Raising a lower bound a few operators at a time: H₄⁻ as a straight chain with spacing 1.50 Å

H₄⁻, as a straight chain with spacing 1.50 Å. We keep all 5 electrons, in 4 atom-centred combinations of ROHF/cc-pVDZ orbitals of the doublet. They are 1 = s(H1), 2 = s(H2), 3 = s(H3), 4 = s(H4).

Let a_p and b_p remove an up and a down electron from orbital p, and E_pq = a_p†a_q + b_p†b_q. Then H = Σ h_pq E_pq + ½ Σ (pq|rs) (E_pq E_rs − δ_qr E_ps) is defined by these rounded integrals, with h_pq = h_qp and (pq|rs) = (qp|rs) = (rs|pq). Any others are set to zero. That can drop small repulsion integrals, apart from their mean field, which we add to h. With that and the rounding, this H is only a model of the active space. Energies are in millihartree.
h11 = −1077, h22 = −1292, h33 = −1292, h44 = −1077, h12 = −105, h13 = 12, h14 = 3, h23 = −107, h24 = 12, h34 = −105
(11|11) = 574, (11|22) = 313, (11|33) = 179, (11|44) = 118, (22|22) = 665, (22|33) = 342, (22|44) = 179, (33|33) = 665, (33|44) = 313, (44|44) = 574
(12|12) = 7, (13|13) = 2, (23|23) = 10, (24|24) = 2, (34|34) = 7
(11|12) = 2, (11|13) = 11, (11|14) = −8, (11|23) = −9, (11|24) = 6, (11|34) = −5, (22|12) = −5, (22|14) = −4, (22|23) = −13, (22|24) = 16, (22|34) = −13, (33|12) = −13, (33|13) = 16, (33|14) = −4, (33|23) = −13, (33|34) = −5, (44|12) = −5, (44|13) = 6, (44|14) = −8, (44|23) = −9, (44|24) = 11, (44|34) = 2
(12|23) = −2, (13|23) = −2, (23|24) = −2, (23|34) = −2

E₀ is the lowest energy of this finite-basis H for 5 electrons with total spin 1/2. ⟨H⟩ is linear in the moments γ_pq = ⟨E_pq⟩ and Γ(pq|rs) = ⟨E_pq E_rs⟩ − δ_qr γ_ps, the spin-free one- and two-electron reduced density matrices (RDMs). As H is real, we can take the state to be real, with γ_pq = γ_qp and Γ(pq|rs) = Γ(rs|pq) = Γ(qp|sr). Minimizing ⟨H⟩ over all values of the moments that meet a chosen set of necessary conditions is a semidefinite program, and gives a lower bound (the variational 2-RDM method, or bootstrap).

Our operators are the excitations E_pq, the triplet excitations M_pq = √6 b_p†a_q, the singlet pairs S_pq = b_q a_p + b_p a_q, the triplet pairs T_pq = √6 a_q a_p, the hole pairs S† and T†, and c_p = √2 a_p and c†. The square roots only clear fractions. Averaging a state over all directions of its spin leaves γ and Γ unchanged, so we always do so, for trial states too. Then γ and Γ determine the averages of our operators' products. Normal ordering gives
⟨E_pq†E_rs⟩ = δ_pr γ_qs + Γ(qp|rs)
⟨M_pq†M_rs⟩ = 3δ_pr γ_qs − Γ(qp|rs) − 2Γ(qs|rp)
⟨S_pq†S_rs⟩ = Γ(pr|qs) + Γ(ps|qr)
⟨T_pq†T_rs⟩ = Γ(pr|qs) − Γ(ps|qr)
For holes, add 2δ_pq w_rs + 2δ_rs w_pq − δ_ps w_rq − δ_rq w_ps to each Γ(pq|rs), where w = δ − γ.

The N-representability conditions that we impose are:
- Sum rules, two for the number of electrons and one for the total spin: Σ γ_pp = 5, Σ_r Γ(pq|rr) = 4γ_pq and Σ Γ(pq|qp) = −4.
- Box bounds: 0 ≤ γ_pp ≤ 2, 0 ≤ Γ(pp|qq) ≤ 4, and any other γ is within ±1 and Γ within ±2.
- ⟨A†A⟩ ≥ 0 for each single operator A above.
- The square O†O has ⟨O†O⟩ ≥ 0 for every real combination O of the operators in a chosen basis, so that their moment matrix ⟨A†B⟩ is positive semidefinite. It has a block for each type of operator, and the constant 1 counts as type E. Complete blocks give the P (S, T), Q (S†, T†) and G (E, M) conditions.

This H is small enough to diagonalize, so we do that first. To make a trial state, we take the main kets of the exact lowest state, and optimize and round their amplitudes. This trial state, which we don't normalize, gives an upper bound. In its kets, pq creates the singlet pair a_p†b_q† + a_q†b_p†, pp creates a_p†b_p†, and a lone p creates a_p†.
ψ = 20|11 33 4⟩ + 20|22 44 1⟩ − 15|11 44 2⟩ − 15|11 44 3⟩ + 15|12 33 4⟩ + 15|22 34 1⟩ − 13|11 34 2⟩ − 13|12 44 3⟩ + 11|11 23 4⟩ + 11|23 44 1⟩ − 8|11 33 2⟩ − 8|22 44 3⟩ − 7|13 22 4⟩ + 7|22 33 1⟩ + 7|22 33 4⟩ − 7|24 33 1⟩ + 6|11 22 4⟩ + 6|33 44 1⟩ + 2|11 22 3⟩ + 2|33 44 2⟩
Its energy is U ≈ −3603.050, and its correlation energy, counted from the determinant of its most occupied natural orbitals, is 37. The orbitals hold 1.35, 1.15, 1.15 and 1.35 electrons. By the gap we mean U minus the lower bound, and by a gain or loss a rise or fall of the lower bound. We also solve with complete blocks beforehand, and use that bound and E₀ to judge our progress and decide when to stop.

We start with the operators that act only within orbitals {1, 4} or {2, 3}:
Complete blocks: c, c†
Block E: 1, E11, E14, E22, E23, E32, E33, E41, E44
Block M: M11, M14, M22, M23, M32, M33, M41, M44
Block S: all but S12, S13, S24 and S34
Block S†: all but S12†, S13†, S24† and S34†
Block T: T14, T23
Block T†: T14†, T23†
The bound is then −4076.

At each step we look for single operators or small groups that would rule out the current minimizer, and shortlist them, mainly by cheap estimates that use ψ. We try each candidate by solving again, and keep the one that raises the bound most per operator. Those that we show or work through are picked afterwards: the winner, and a sample that favours large gains and violations. Choices are made before rounding, and ties or very near ties are broken arbitrarily. Gains, losses and computed bounds follow from the rounded gaps, so a very small gain or loss shows as zero. Moments, matrix entries, weights and other diagnostics are each rounded from unrounded values, so they can disagree in the last digits, or show as zero when small. Numbers are computed in floating point unless they are called proved. Proved bounds are rounded outwards, and the windows between them come from the printed numbers, as do percentages. By the minimizer we mean the optimal moments, taken near their analytic centre if they aren't unique.

In tables, O combines the new operators, and perhaps some already in the basis, so that its square has a negative average at the minimizer.

Steps 1 to 3, showing only what we keep:
step | gap | add | O | ⟨O†O⟩ | in ψ | gain
1 | 473 | M13 | M13 + 0.8 M32 + 0.7 M22 | −17 | 1.0 | 87
2 | 386 | M42 | M42 + 0.7 M23 + 0.7 M33 | −16 | 0.9 | 93
3 | 292.7 | M21 | M21 − 0.7 M11 + 0.7 M32 | −14 | 4.1 | 72.5

The dual solution is a certificate: it writes ⟨H⟩ as the bound plus nonnegative terms, such as weighted squares. A term's slack is its value in ψ, so the slacks add up to the gap and show where the bound, or ψ, falls short. In a tight certificate, an operator's square can therefore have a large weight only if the operator nearly annihilates ψ. A certificate's split into squares isn't unique, so squares that we quote in different places can come from different splits. If a square averages to −v at the minimizer, forcing it up to zero should raise the bound by about kv²/2, where k is its stiffness. A new operator often gains more than that, since it allows other squares too. One extra solve gives the stiffness of every square: 1/k = gᵀ(∇²Φ)⁻¹g, where g is the gradient of that average with respect to the independent moments, and Φ = −μ Σ log det is the interior-point solver's barrier, summed over the blocks and scalar inequalities, at the central path's point with μ = gap/200.

Step 4. The gap is 220.2. We try 32 candidates, and show 9.
Slack in each block or other part of the certificate, leaving out any that rounds to zero: box bounds 48, single operators 7, E 42, M 46, S 1, S† 41, T† 4, c 14, c† 17.
(a) The minimizer has Γ(34|44) = −2 (0.51 in ψ; coefficient 4 in ⟨H⟩, counting every term with this moment), γ33 = 1.19, γ34 = 0.72, γ44 = 1.28, Γ(33|44) = 1.40, Γ(34|43) = −0.01 and Γ(44|44) = 0.56. For O = M43 − 0.9 M44,
⟨O†O⟩ = [3γ33 − 2Γ(33|44) − Γ(34|43)] + 0.81[3γ44 − 3Γ(44|44)] − 1.8[3γ34 − 3Γ(34|44)] = 0.78 + 1.75 − 14.69 = −12.16, against 1.8 in ψ.
Adding M43 would give the enlarged matrix the lowest eigenvalue −11, whose eigenvector's square has stiffness 3.1, which suggests a gain of 188. It gains 55.9.
(b) The minimizer has Γ(33|34) = 1.85 (0.36 in ψ; coefficient −10 in ⟨H⟩) and Γ(33|33) = 0.39. For O = E34 − 0.9 E33 + 0.7 E44,
⟨O†O⟩ = [γ44 + Γ(34|43)] + 0.81[γ33 + Γ(33|33)] + 0.49[γ44 + Γ(44|44)] − 1.8[γ34 + Γ(33|34)] + 1.4Γ(34|44) − 1.26Γ(33|44) = 1.27 + 1.28 + 0.90 − 4.63 − 2.80 − 1.76 = −5.74, against 0.73 in ψ.
Adding E34 would give eigenvalue −3.3 and stiffness 35, so we expect 191. It gains 45.8.
(c) For O = S44† + 0.9 S34†,
⟨O†O⟩ = [4 − 4γ44 + 2Γ(44|44)] + 0.81[2 − γ33 − γ44 + Γ(33|44) + Γ(34|43)] + 1.8[2Γ(34|44) − 2γ34] = 0.00 + 0.75 − 9.79 = −9.04, against 0.14 in ψ.
Adding S34† would give eigenvalue −5.7 and stiffness 15, so we expect 244, except that a gain can't exceed the gap. It gains 45.8.
Gains from other candidates: E12 → 5.0; M24 → 18.5; M34 → 52.8; S12 → 4.6; S13 → 2.4; S13† → 4.4.
We keep M43, which moves an electron from s(H3) to s(H4) and flips its spin.

Step 5. The gap is 164.3. We try 31 candidates, and show 12.
Terms with most slack, taking at most one from each block: the square of E22 − 0.49 E44 + 0.29 E33 − 0.81 + … with weight 59 has 26; the square of S44† + 0.84 S33† + 0.31 S22† + 0.22 S23† + … with weight 32 has 24; the square of M33 − 0.85 M13 + 0.85 M22 − 0.59 M21 + … with weight 3.4 has 19.
(a) The minimizer has Γ(12|44) = 1.61 (0.86 in ψ; coefficient −10 in ⟨H⟩), γ44 = 1.29, Γ(11|44) = 1.48, Γ(14|41) = −0.30, Γ(14|42) = −0.64, Γ(22|44) = 1.66 and Γ(24|42) = −1.18. For O = M14 + 0.9 M24,
⟨O†O⟩ = [3γ44 − 2Γ(11|44) − Γ(14|41)] + 0.81[3γ44 − 2Γ(22|44) − Γ(24|42)] − 1.8[2Γ(12|44) + Γ(14|42)] = 1.21 + 1.40 − 4.64 = −2.03, against 0.45 in ψ.
Adding M24 would give eigenvalue −1.8 and stiffness 4.8, so we expect 7.8. It gains 12.2.
(b) The minimizer has Γ(11|12) = −0.51 (0.51 in ψ; coefficient 4 in ⟨H⟩), γ11 = 1.30, γ12 = 0.71, γ22 = 1.19, Γ(11|11) = 0.61, Γ(11|22) = 1.41 and Γ(12|21) = −0.40. For O = S11† + 0.9 S12†,
⟨O†O⟩ = [4 − 4γ11 + 2Γ(11|11)] + 0.81[2 − γ11 − γ22 + Γ(11|22) + Γ(12|21)] + 1.8[2Γ(11|12) − 2γ12] = 0.02 + 0.42 − 4.39 = −3.95, against 0.14 in ψ.
Adding S12† would give eigenvalue −2.3 and stiffness 14, so we expect 37. It gains 27.8.
(c) The minimizer has Γ(13|33) = −0.44 (−0.13 in ψ; coefficient 32 in ⟨H⟩) and γ33 = 1.22 (1.15 in ψ). For A = S13†, B = S33† and C = S23†,
⟨A†A⟩ = 2 − γ11 − γ33 + Γ(11|33) + Γ(13|31) = 0.28
⟨A†B⟩ = −2γ13 + 2Γ(13|33) = −0.43, ⟨B†B⟩ = 4 − 4γ33 + 2Γ(33|33) = 0.03
⟨A†C⟩ = −γ12 + Γ(12|33) + Γ(13|32) = −0.61, ⟨B†C⟩ = −2γ23 + 2Γ(23|33) = −0.16, ⟨C†C⟩ = 2 − γ22 − γ33 + Γ(22|33) + Γ(23|32) = 0.90
So O = A + B + 0.6C has ⟨O†O⟩ = −1.2, against 0.37 in ψ.
Adding S13† would give eigenvalue −0.60 and stiffness 18, so we expect 3.2. It gains 3.6.
Gains from other candidates: E21 → 18.5; E34 → 8.1; M12 → 31.5; M34 → 25.3; S24† → 9.3; S34† → 30.6; T13 and T24 → 23.6; T12†, T13† and T34† → 9.9; T13† → 0.5.
We keep M12, which moves an electron from s(H2) to s(H1) and flips its spin. The new certificate has M12 in the square of M12 − 0.83 M21 + 0.75 M22 − 0.68 M11 + …, with weight 21, and its cross terms with M12 supply −86 of the coefficient −210 of γ12 in ⟨H⟩.

Step 6. The gap is 132.8. We try 28 candidates, and show 8.
Slack by part: E 46, M 35, S 1, S† 27, c 17, c† 7.
The off-diagonal moments that lower the minimizer's energy most, relative to ψ, are γ34 = 0.75 (0.63 in ψ; coefficient −210 in ⟨H⟩), Γ(24|44) = −0.52 (−0.13 in ψ; coefficient 22 in ⟨H⟩) and Γ(13|33) = −0.33 (−0.13 in ψ; coefficient 32 in ⟨H⟩).
The minimizer has Γ(11|34) = 1.49 (0.86 in ψ; coefficient −10 in ⟨H⟩) and Γ(24|43) = −0.11 (−0.61 in ψ; coefficient 0 in ⟨H⟩). For A = E43, B = E11 and C = E42,
⟨A†A⟩ = γ33 + Γ(34|43) = 0.48
⟨A†B⟩ = Γ(11|34) = 1.49, ⟨B†B⟩ = γ11 + Γ(11|11) = 2.00
⟨A†C⟩ = γ23 + Γ(24|43) = 0.38, ⟨B†C⟩ = Γ(11|24) = −0.60, ⟨C†C⟩ = γ22 + Γ(24|42) = 0.41
So O = A − 0.7B − 0.7C has ⟨O†O⟩ = −1.5, against 0.72 in ψ.
Adding E42 and E43 would give eigenvalue −1.4 and stiffness 18, so we expect 18. They gain 40.1, and separately they gain 4.5 and 25.9.
Other candidates:
add | lowest eigenvector of the enlarged matrix | eigenvalue −v | eigenvector's square in ψ | k | kv²/2 | gain
E31 | 0.6 E33 + 0.5 E31 + 0.4 E41 − 0.4 E44 + … | −0.24 | 0.22 | 55 | 1.6 | 2.0
E42 | 0.7 E42 − 0.5 E33 + 0.4 E32 + 0.3 E44 + … | −0.72 | 0.26 | 21 | 5.4 | 4.5
E43 | 0.7 E43 − 0.5 E11 + 0.4 E33 − 0.2 E44 + … | −0.92 | 0.11 | 30 | 13 | 25.9
M24 | 0.7 M24 + 0.4 M14 − 0.4 M23 − 0.4 M44 + … | −1.5 | 0.23 | 12 | 14 | 17.0
M34 | 0.6 M34 − 0.5 M33 + 0.4 M32 + 0.3 M21 + … | −1.4 | 0.21 | 8.7 | 8.5 | 29.0
S13 | 0.6 S13 + 0.6 S33 − 0.4 S14 − 0.3 S23 + … | −0.20 | 0.25 | 32 | 0.6 | 0.5
S34† | 0.7 S34† + 0.6 S33† + 0.4 S44† − 0.2 S23† + … | −1.3 | 0.04 | 25 | 21 | 30.4
We keep S34†, which puts a singlet pair into s(H3) and s(H4). The operator S34† + 0.8 S33† puts an electron into the bonding combination of s(H4) and s(H3), φ4 + 0.8φ3 (where φ_p is orbital p), which already holds 1.89 electrons. So its square averages to only 0.060 in ψ, against 0.58 for S34† alone. The new certificate has S34† in the square of S33† + 0.89 S34† + 0.24 S44† − 0.05 S22† + …, with weight 48, and its cross terms with S34† supply all of the coefficient −210 of γ34 in ⟨H⟩.

Step 7. The gap is 102.4. We try 26 candidates, and show 10.
(a) The minimizer has Γ(11|12) = 0.11 (0.51 in ψ; coefficient 4 in ⟨H⟩), Γ(11|11) = 0.45 (0.76 in ψ), γ11 = 1.22, γ12 = 0.62, γ22 = 1.26, Γ(11|22) = 1.41 and Γ(12|21) = −0.58. For O = S11† + 0.8 S12†,
⟨O†O⟩ = [4 − 4γ11 + 2Γ(11|11)] + 0.64[2 − γ11 − γ22 + Γ(11|22) + Γ(12|21)] + 1.6[2Γ(11|12) − 2γ12] = 0.02 + 0.22 − 1.63 = −1.39, against 0.09 in ψ.
Adding S12† would give eigenvalue −1.1 and stiffness 45, so we expect 27. It gains 23.1.
(b) The minimizer has Γ(12|44) = 1.35 (0.86 in ψ; coefficient −10 in ⟨H⟩), Γ(22|44) = 1.86 (1.53 in ψ), γ44 = 1.37, Γ(11|44) = 1.47, Γ(14|41) = −0.40, Γ(14|42) = −0.61 and Γ(24|42) = −0.76. For O = M24 + 0.9 M14,
⟨O†O⟩ = [3γ44 − 2Γ(22|44) − Γ(24|42)] + 0.81[3γ44 − 2Γ(11|44) − Γ(14|41)] − 1.8[2Γ(12|44) + Γ(14|42)] = 1.15 + 1.27 − 3.76 = −1.34, against 0.49 in ψ.
Adding M24 would give eigenvalue −1.7 and stiffness 8.8, so we expect 13. It gains 25.2.
Gains from other candidates: E21 → 14.5; E24 → 1.2; E42 → 1.8; M31 → 6.5; M34 → 9.4; S34 → 11.4; S13† → 14.4; T13 → 0.1.
We keep M24, which moves an electron from s(H4) to s(H2) and flips its spin. The new certificate has M24 in the square of M23 + 0.94 M21 − 0.9 M24 + 0.54 M13 + …, with weight 14, and its cross terms with M24 supply −74 of the coefficient −210 of γ34 in ⟨H⟩.

Step 8. The gap is 77.2. We try 25 candidates, and show 7.
(a) The minimizer has Γ(11|12) = 0.29 (0.51 in ψ; coefficient 4 in ⟨H⟩), Γ(11|11) = 0.56 (0.76 in ψ), γ11 = 1.28, γ12 = 0.61, γ22 = 1.21, Γ(11|22) = 1.36 and Γ(12|21) = −0.31. For O = S11† + 0.7 S12†,
⟨O†O⟩ = [4 − 4γ11 + 2Γ(11|11)] + 0.49[2 − γ11 − γ22 + Γ(11|22) + Γ(12|21)] + 1.4[2Γ(11|12) − 2γ12] = 0.00 + 0.27 − 0.90 = −0.63, against 0.050 in ψ.
Adding S12† would give eigenvalue −0.48 and stiffness 100, so we expect 12. It gains 12.6.
(b) The minimizer has Γ(14|41) = −0.48 (−1.02 in ψ; coefficient 0 in ⟨H⟩) and Γ(11|13) = −0.43 (−0.13 in ψ; coefficient 22 in ⟨H⟩). For A = M34, B = M44, C = M31 and D = M11,
⟨A†A⟩ = 3γ44 − 2Γ(33|44) − Γ(34|43) = 1.71
⟨A†B⟩ = −3Γ(34|44) = −1.78, ⟨B†B⟩ = 3γ44 − 3Γ(44|44) = 1.92
⟨A†C⟩ = 3γ14 − Γ(13|34) − 2Γ(14|33) = 0.44, ⟨B†C⟩ = −Γ(13|44) − 2Γ(14|43) = 0.35, ⟨C†C⟩ = 3γ11 − 2Γ(11|33) − Γ(13|31) = 1.46
⟨A†D⟩ = −Γ(11|34) − 2Γ(13|41) = −0.32, ⟨B†D⟩ = −Γ(11|44) − 2Γ(14|41) = −0.53, ⟨C†D⟩ = −3Γ(11|13) = 1.30, ⟨D†D⟩ = 3γ11 − 3Γ(11|11) = 2.14
So O = A + B − 0.8C + 0.7D has ⟨O†O⟩ = −1.9, against 2.1 in ψ.
Adding M31 and M34 would give eigenvalue −1.1 and stiffness 38, so we expect 23. They gain 34.6, and separately they gain 6.0 and 14.0.
Gains from other candidates: E34 → 10.1; M34 → 14.0; S13 → 8.6; T13† → 7.4; T34† → 10.3.
We keep M31 and M34.

Step 9. The gap is 42.6. We try 24 candidates, and show 10.
Slack by part: E 17.7, M 16.4, S 1.4, S† 5.2, T† 1.9.
(a) The minimizer has Γ(11|33) = 1.68 (1.53 in ψ) and Γ(11|12) = 0.36 (0.51 in ψ; coefficient 4 in ⟨H⟩). For A = E11, B = E33, C = E21 and D = E22,
⟨A†A⟩ = γ11 + Γ(11|11) = 1.89
⟨A†B⟩ = Γ(11|33) = 1.68, ⟨B†B⟩ = γ33 + Γ(33|33) = 1.61
⟨A†C⟩ = Γ(11|12) = 0.36, ⟨B†C⟩ = Γ(12|33) = 0.83, ⟨C†C⟩ = γ11 + Γ(12|21) = 1.04
⟨A†D⟩ = Γ(11|22) = 1.35, ⟨B†D⟩ = Γ(22|33) = 1.08, ⟨C†D⟩ = γ12 + Γ(12|22) = 1.01, ⟨D†D⟩ = γ22 + Γ(22|22) = 1.68
So O = A − 0.9B + 0.8C − 0.6D has ⟨O†O⟩ = −0.60, against 0.38 in ψ.
Adding E21 would give eigenvalue −0.23 and stiffness 300, so we expect 7.9. It gains 7.3.
(b) The minimizer has Γ(14|41) = −0.75 (−1.02 in ψ; coefficient 0 in ⟨H⟩) and Γ(11|44) = 1.54 (1.77 in ψ). For A = T12† and B = T14†,
⟨A†A⟩ = 6 − 3γ11 − 3γ22 + Γ(11|22) − Γ(12|21) = 0.17
⟨A†B⟩ = −3γ24 + Γ(11|24) − Γ(12|41) = 0.42, ⟨B†B⟩ = 6 − 3γ11 − 3γ44 + Γ(11|44) − Γ(14|41) = 0.28
So O = A − 0.9B has ⟨O†O⟩ = −0.36, against 0.18 in ψ.
Adding T12† would give eigenvalue −0.26 and stiffness 61, so we expect 2.1. It gains 2.6.
(c) The minimizer has Γ(11|12) = 0.36 (0.51 in ψ; coefficient 4 in ⟨H⟩), Γ(11|11) = 0.60 (0.76 in ψ), γ11 = 1.290, γ12 = 0.62, γ22 = 1.19, Γ(11|22) = 1.35 and Γ(12|21) = −0.25. For O = S11† + 0.6 S12†,
⟨O†O⟩ = [4 − 4γ11 + 2Γ(11|11)] + 0.36[2 − γ11 − γ22 + Γ(11|22) + Γ(12|21)] + 1.2[2Γ(11|12) − 2γ12] = 0.04 + 0.22 − 0.62 = −0.36, against 0.022 in ψ.
Adding S12† would give eigenvalue −0.35 and stiffness 110, so we expect 6.7. It gains 9.5.
Gains from other candidates: E12, E13 and E24 → 13.4; E31 → 0.1; E42 → 0.9; S12 → 2.2; S34 → 4.4; T13† → 1.8; T13† and T34† → 4.2.
We keep S12†, which puts a singlet pair into s(H1) and s(H2). The operator S12† + 0.8 S22† puts an electron into the bonding combination of s(H1) and s(H2), φ1 + 0.8φ2, which already holds 1.89 electrons. So its square averages to only 0.060 in ψ, against 0.58 for S12† alone. The new certificate has S12† in the square of S11† + 0.55 S12† + 0.52 S22† − 0.25 S34† + …, with weight 49, and its cross terms with S12† supply −165 of the coefficient −210 of γ12 in ⟨H⟩.

Step 10. The gap is 33.1. We try 23 candidates, and show 10.
Terms with most slack: the square of E33 + 0.88 E44 + 0.29 E23 − 2.21 + … with weight 141 has 11; the square of M23 − M32 − 0.77 M24 + 0.77 M31 + … with weight 12 has 6.
Off the diagonal, the energy is lowered most by Γ(11|13) = −0.19 (−0.13 in ψ; coefficient 22 in ⟨H⟩) and Γ(24|44) = −0.19 (−0.13 in ψ; coefficient 22 in ⟨H⟩).
add | eigenvector | −v | in ψ | k | kv²/2 | gain
E12 | 0.6 E11 − 0.4 E12 − 0.4 E33 − 0.4 E22 + … | −0.13 | 0.14 | 280 | 2.4 | 2.1
E12, E13, E42, E43 | 0.4 E11 + 0.4 E44 + 0.4 E13 + 0.4 E42 + … | −0.25 | 0.094 | 210 | 6.6 | 12.7
E13 | 0.7 E13 − 0.5 E33 + 0.4 E11 + 0.2 E23 + … | −0.11 | 0.18 | 210 | 1.3 | 1.2
E21, E42, E43 | 0.5 E44 − 0.5 E22 + 0.4 E42 − 0.3 E43 + … | −0.24 | 0.10 | 240 | 6.9 | 7.0
E42, E43 | 0.5 E42 + 0.5 E44 − 0.4 E43 − 0.4 E22 + … | −0.21 | 0.11 | 240 | 5.3 | 5.3
E43 | 0.6 E44 − 0.4 E43 − 0.4 E22 − 0.4 E33 + … | −0.13 | 0.14 | 280 | 2.4 | 2.1
S12 | 0.6 S22 − 0.6 S12 − 0.4 S23 + 0.3 S11 + … | −0.13 | 0.031 | 200 | 1.7 | 1.8
S13† | 0.6 S13† − 0.5 S33† − 0.5 S22† + 0.3 S14† + … | −0.11 | 0.030 | 300 | 1.8 | 1.9
T13† | 0.7 T14† + 0.5 T13† + 0.4 T23† | −0.14 | 0.16 | 210 | 2.1 | 2.0
T24† | 0.7 T14† + 0.5 T24† + 0.4 T23† | −0.14 | 0.16 | 210 | 2.1 | 2.0
We keep E12, E13, E42 and E43. The new certificate has E12 in the square of E33 + 0.74 E44 + 0.38 E12 − 2.82 + …, with weight 139.

Step 11. The gap is 20.44. We try 20 candidates.
Terms with most slack: the square of E44 + 0.92 E33 + 0.36 E23 − 2.5 + … with weight 146 has 7; the square of M12 − M43 + 0.73 M23 − 0.73 M32 + … with weight 6.2 has 3.4.
As a check, we then solve for each operator not yet in block E, with these gains: E21 → 1.53; E24 → 2.32; E31 → 2.32; E34 → 1.53.
And for each not yet in block S: S12 → 2.98; S13 → 0.00; S24 → 0.00; S34 → 2.98.
And for each not yet in block S†: S13† → 1.90; S24† → 1.90.
And for each not yet in block T†: T12† → 0.00; T13† → 0.11; T24† → 0.11; T34† → 0.00.
The best of these is also the best of our candidates. We keep S12, which takes a singlet pair from s(H1) and s(H2).

Step 12. The gap is 17.46. We try 18 candidates, and show 10.
add | eigenvector | −v | in ψ | k | kv²/2 | gain
E21, E31 | 0.6 E31 − 0.4 E22 + 0.4 E21 − 0.3 E32 + … | −0.049 | 0.023 | 1300 | 1.6 | 3.75
E21, E34 | 0.4 E33 + 0.4 E22 − 0.4 E11 − 0.4 E44 + … | −0.038 | 0.023 | 3000 | 2.2 | 2.70
E24 | 0.5 E44 − 0.5 E22 − 0.4 E24 + 0.3 E23 + … | −0.033 | 0.023 | 2500 | 1.4 | 2.35
E24, E34 | 0.6 E24 + 0.4 E34 − 0.4 E33 + 0.3 E11 + … | −0.058 | 0.025 | 1600 | 2.7 | 5.11
E31 | 0.5 E33 − 0.5 E11 + 0.4 E31 − 0.4 E32 + … | −0.030 | 0.025 | 2600 | 1.2 | 2.40
S13, S24 | 0.6 S12 − 0.4 S11 − 0.3 S33 + 0.3 S23 + … | −0.0077 | 0.021 | 2100 | 0.06 | 0.14
S34 | 0.6 S34 − 0.4 S33 + 0.4 S12 − 0.3 S44 + … | −0.062 | 0.023 | 580 | 1.1 | 1.56
S13† | 0.7 S13† − 0.4 S22† + 0.3 S34† + 0.3 S12† + … | −0.058 | 0.0080 | 980 | 1.6 | 1.60
S24† | 0.7 S24† − 0.4 S33† + 0.4 S12† + 0.3 S34† + … | −0.068 | 0.0087 | 760 | 1.8 | 1.73
T12† | 0.7 T12† − 0.6 T14† + 0.4 T23† | −0.020 | 0.030 | 590 | 0.12 | 0.15
We keep E24 and E34.

Step 13. The gap is 12.35. We try 13 candidates, and show 7.
Slack by part: E 5.7, M 3.9, S 1.5, S† 1.3.
Off the diagonal, the energy is lowered most by Γ(13|33) = −0.148 (−0.132 in ψ; coefficient 32 in ⟨H⟩).
add | eigenvector | −v | in ψ | k | kv²/2 | gain
E21 | 0.5 E33 − 0.5 E11 + 0.4 E22 − 0.3 E21 + … | −0.017 | 0.016 | 4500 | 0.65 | 1.08
S34 | 0.5 S34 − 0.4 S33 + 0.4 S12 − 0.4 S22 + … | −0.053 | 0.024 | 530 | 0.74 | 1.14
E31 | 0.5 E33 − 0.5 E11 + 0.4 E31 − 0.3 E32 + … | −0.022 | 0.018 | 2600 | 0.63 | 1.14
S13† | 0.7 S13† + 0.4 S12† + 0.3 S34† − 0.3 S22† + … | −0.035 | 0.0082 | 930 | 0.57 | 0.96
S24† | 0.7 S24† − 0.5 S33† + 0.3 S14† + 0.3 S44† + … | −0.039 | 0.0024 | 1400 | 1.1 | 1.10
T12†, T13†, T34† | 0.6 T34† + 0.5 T12† − 0.4 T14† − 0.3 T23† + … | −0.041 | 0.0017 | 840 | 0.71 | 0.85
T34† | 0.9 T34† − 0.3 T23† − 0.2 T14† | −0.019 | 0.015 | 1600 | 0.29 | 0.33
We keep S34, which takes a singlet pair from s(H3) and s(H4).

Step 14. The gap is 11.21. We try 10 candidates, and show 7.
Terms with most slack: the square of E44 + 0.9 E33 + 0.46 E23 − 2.26 + … with weight 95 has 2.9; the square of M23 + 0.73 M12 + 0.66 M33 + 0.63 M32 + … with weight 12 has 2.0; the square of S12 − 0.84 S22 − 0.56 S11 + 0.5 S34 + … with weight 16 has 1.1.
add | eigenvector | −v | in ψ | k | kv²/2 | gain
E21, E31 | 0.7 E31 + 0.4 E21 + 0.3 E24 − 0.3 E22 + … | −0.047 | 0.018 | 1200 | 1.3 | 2.72
E31 | 0.5 E11 − 0.4 E31 − 0.4 E33 − 0.4 E24 + … | −0.027 | 0.018 | 2300 | 0.84 | 1.45
S13 | 0.6 S12 − 0.4 S22 − 0.4 S33 − 0.2 S13 + … | −0.0038 | 0.017 | 5500 | 0.04 | 0.08
S13† | 0.7 S13† + 0.4 S12† + 0.3 S44† + 0.3 S34† + … | −0.048 | 0.0057 | 570 | 0.66 | 1.25
S24† | 0.7 S24† + 0.4 S14† + 0.4 S44† − 0.3 S33† + … | −0.042 | 0.0008 | 650 | 0.57 | 1.06
T12† | 0.8 T12† − 0.5 T14† + 0.2 T23† | −0.0032 | 0.022 | 560 | <0.01 | 0.00
T12†, T34† | 0.7 T34† + 0.5 T12† − 0.4 T14† − 0.2 T23† | −0.040 | 0.0020 | 810 | 0.65 | 0.71
We keep E31, which moves an electron from s(H1) to s(H3).

Step 15. The gap is 9.76. We try 9 candidates, and show 6.
(a) The minimizer has Γ(34|43) = −0.249 (−0.276 in ψ; coefficient 7 in ⟨H⟩) and γ44 = 1.360 (1.354 in ψ). For A = T34† and B = T23†,
⟨A†A⟩ = 6 − 3γ33 − 3γ44 + Γ(33|44) − Γ(34|43) = 0.100
⟨A†B⟩ = 3γ24 + Γ(23|34) − Γ(24|33) = 0.221, ⟨B†B⟩ = 6 − 3γ22 − 3γ33 + Γ(22|33) − Γ(23|32) = 0.451
So O = A − 0.5B has ⟨O†O⟩ = −0.0083, against 0.022 in ψ.
Adding T34† would give eigenvalue −0.0078 and stiffness 1600, so we expect 0.05. It gains 0.05.
(b) The minimizer has Γ(13|31) = −0.80 (−0.76 in ψ; coefficient 2 in ⟨H⟩) and Γ(11|23) = 0.789 (0.813 in ψ; coefficient −18 in ⟨H⟩). For A = S13†, B = S12† and C = S34†,
⟨A†A⟩ = 2 − γ11 − γ33 + Γ(11|33) + Γ(13|31) = 0.257
⟨A†B⟩ = −γ23 + Γ(11|23) + Γ(12|31) = −0.392, ⟨B†B⟩ = 2 − γ11 − γ22 + Γ(11|22) + Γ(12|21) = 0.593
⟨A†C⟩ = −γ14 + Γ(13|34) + Γ(14|33) = −0.09, ⟨B†C⟩ = Γ(13|24) + Γ(14|23) = −0.09, ⟨C†C⟩ = 2 − γ33 − γ44 + Γ(33|44) + Γ(34|43) = 0.60
So O = A + 0.7B + 0.2C has ⟨O†O⟩ = −0.038, against 0.0065 in ψ.
Adding S13† would give eigenvalue −0.042 and stiffness 1700, so we expect 1.5. It gains 1.53.
(c) The minimizer has Γ(12|44) = 0.825 (0.859 in ψ; coefficient −10 in ⟨H⟩) and Γ(24|42) = −0.792 (−0.759 in ψ; coefficient 2 in ⟨H⟩). For A = S24†, B = S14† and C = S33†,
⟨A†A⟩ = 2 − γ22 − γ44 + Γ(22|44) + Γ(24|42) = 0.276
⟨A†B⟩ = −γ12 + Γ(12|44) + Γ(14|42) = −0.109, ⟨B†B⟩ = 2 − γ11 − γ44 + Γ(11|44) + Γ(14|41) = 0.04
⟨A†C⟩ = 2Γ(23|43) = 0.379, ⟨B†C⟩ = 2Γ(13|43) = −0.105, ⟨C†C⟩ = 4 − 4γ33 + 2Γ(33|33) = 0.49
So O = A + 0.6B − 0.6C has ⟨O†O⟩ = −0.043, against 0.0058 in ψ.
Adding S24† would give eigenvalue −0.043 and stiffness 780, so we expect 0.72. It gains 1.30.
Gains from other candidates: E21 → 1.27; S24 → 0.06; T24† and T34† → 0.14.
We keep S13†, which puts a singlet pair into s(H1) and s(H3). To see why S13† and S22† go together, note that S13†|22 34 1⟩ = 0.5 S22†|11 33 4⟩ and S13†|13 22 4⟩ = −S22†|11 33 4⟩. In ψ, |22 34 1⟩, |13 22 4⟩ and |11 33 4⟩ have amplitudes 15, −7 and 20, so they cancel in S13† − 0.72 S22†. Its square averages to 0.0015 in ψ, against 0.27 for S13† alone. The new certificate has S13† in the square of S13† − 0.46 S22† + 0.44 S34† − 0.08 S23† + …, with weight 35, and its cross terms with S13† supply −5.7 of the coefficient −26 of Γ(12|33) in ⟨H⟩.

Step 16. The gap is 8.23. We try 6 candidates, and show 5.
Slack by part: E 4.7, M 1.3, S 1.0, S† 1.2.
Terms with most slack: the square of E33 + 0.93 E44 + 0.42 E23 − 2.63 + … with weight 140 has 3.1; the square of S12 − 0.94 S22 + 0.66 S23 − 0.6 S33 + … with weight 13 has 1.0.
(a) The minimizer has Γ(24|42) = −0.80 (−0.76 in ψ; coefficient 2 in ⟨H⟩) and Γ(12|44) = 0.834 (0.859 in ψ; coefficient −10 in ⟨H⟩). For A = S24†, B = S14† and C = S33†,
⟨A†A⟩ = 2 − γ22 − γ44 + Γ(22|44) + Γ(24|42) = 0.268
⟨A†B⟩ = −γ12 + Γ(12|44) + Γ(14|42) = −0.106, ⟨B†B⟩ = 2 − γ11 − γ44 + Γ(11|44) + Γ(14|41) = 0.04
⟨A†C⟩ = 2Γ(23|43) = 0.379, ⟨B†C⟩ = 2Γ(13|43) = −0.102, ⟨C†C⟩ = 4 − 4γ33 + 2Γ(33|33) = 0.48
So O = A + 0.6B − 0.6C has ⟨O†O⟩ = −0.053, against 0.0058 in ψ.
Adding S24† would give eigenvalue −0.045 and stiffness 740, so we expect 0.75. It gains 1.77.
(b) The minimizer has γ24 = −0.202 (−0.208 in ψ; coefficient 24 in ⟨H⟩) and Γ(34|43) = −0.260 (−0.276 in ψ; coefficient 7 in ⟨H⟩). For A = T34† and B = T23†,
⟨A†A⟩ = 6 − 3γ33 − 3γ44 + Γ(33|44) − Γ(34|43) = 0.105
⟨A†B⟩ = 3γ24 + Γ(23|34) − Γ(24|33) = 0.237, ⟨B†B⟩ = 6 − 3γ22 − 3γ33 + Γ(22|33) − Γ(23|32) = 0.45
So O = A − 0.5B has ⟨O†O⟩ = −0.020, against 0.022 in ψ.
Adding T34† would give eigenvalue −0.016 and stiffness 1700, so we expect 0.22. It gains 0.22.
Gains from other candidates: E21 → 0.77; S13 → 0.04; T12† and T34† → 0.51.
We keep S24†, which puts a singlet pair into s(H2) and s(H4). Note that S24†|12 33 4⟩ = 0.5 S33†|22 44 1⟩ and S24†|24 33 1⟩ = −S33†|22 44 1⟩. In ψ, |12 33 4⟩, |24 33 1⟩ and |22 44 1⟩ have amplitudes 15, −7 and 20, so they cancel in S24† − 0.72 S33†. Its square averages to 0.0015 in ψ, against 0.27 for S24† alone. The new certificate has S24† in the square of S24† + 0.85 S14† − 0.58 S33† + 0.35 S22† + …, with weight 31, and its cross terms with S24† supply −53 of the coefficient −210 of γ12 in ⟨H⟩.

With 21 operators added, the bound is −3609.51 and the gap is 6.46. We stop here, because little is left to gain in this way.

To judge what completing one block would gain, we can add up kv²/2 over the negative eigenvectors that it would have at the last minimizer:
block | lowest eigenvalue | Σ kv²/2 | gain
E | −0.0058 | 0.10 | 0.17
S | −0.00087 | 0.01 | 0.02
T | 0.093 | 0 | 0.00
T† | −0.025 | 0.14 | 0.17
Completing every block, which gives all of P, Q and G, would leave a gap of 5.73. Adding the T1 and T2 conditions as well, ⟨O†O + OO†⟩ ≥ 0 for every cubic O, would leave 0.625.

The sum-of-squares certificate for the conditions that we chose, rounded to rational numbers and verified in exact arithmetic, proves E₀ ≥ −3609.51. These are some of its main squares:
weight | operator | slack
170 | E33 + 0.69 E44 + 0.36 E12 − 2.45 + … | 2.3
73 | S22† + 0.49 S12† + 0.35 S23† − 0.26 S13† + … | 0.3
65 | S33† + 0.57 S34† + 0.33 S23† + 0.28 S13† + … | 0.2
35 | E44 + 0.86 E13 + 0.83 E23 − 0.74 E43 + … | 1.0
11 | S12 − 0.92 S22 + 0.79 S34 − 0.76 S33 + … | 1.0
6.9 | M32 − 0.79 M23 + 0.77 M42 − 0.65 M21 + … | 0.5
The operator S22† + 1.2 S12† puts an electron into the bonding combination of s(H2) and s(H1), φ2 + 1.2φ1, which already holds 1.89 electrons. So its square averages to only 0.077 in ψ, against 0.55 for S22† alone.

With the trial state, we have proved −3609.51 ≤ E₀ ≤ −3603.04, a window of 6.47, or 17% of ψ's correlation energy. Our earlier diagonalization gave E₀ ≈ −3603.14, so the lower bound is off by 6.37 and the upper by 0.10.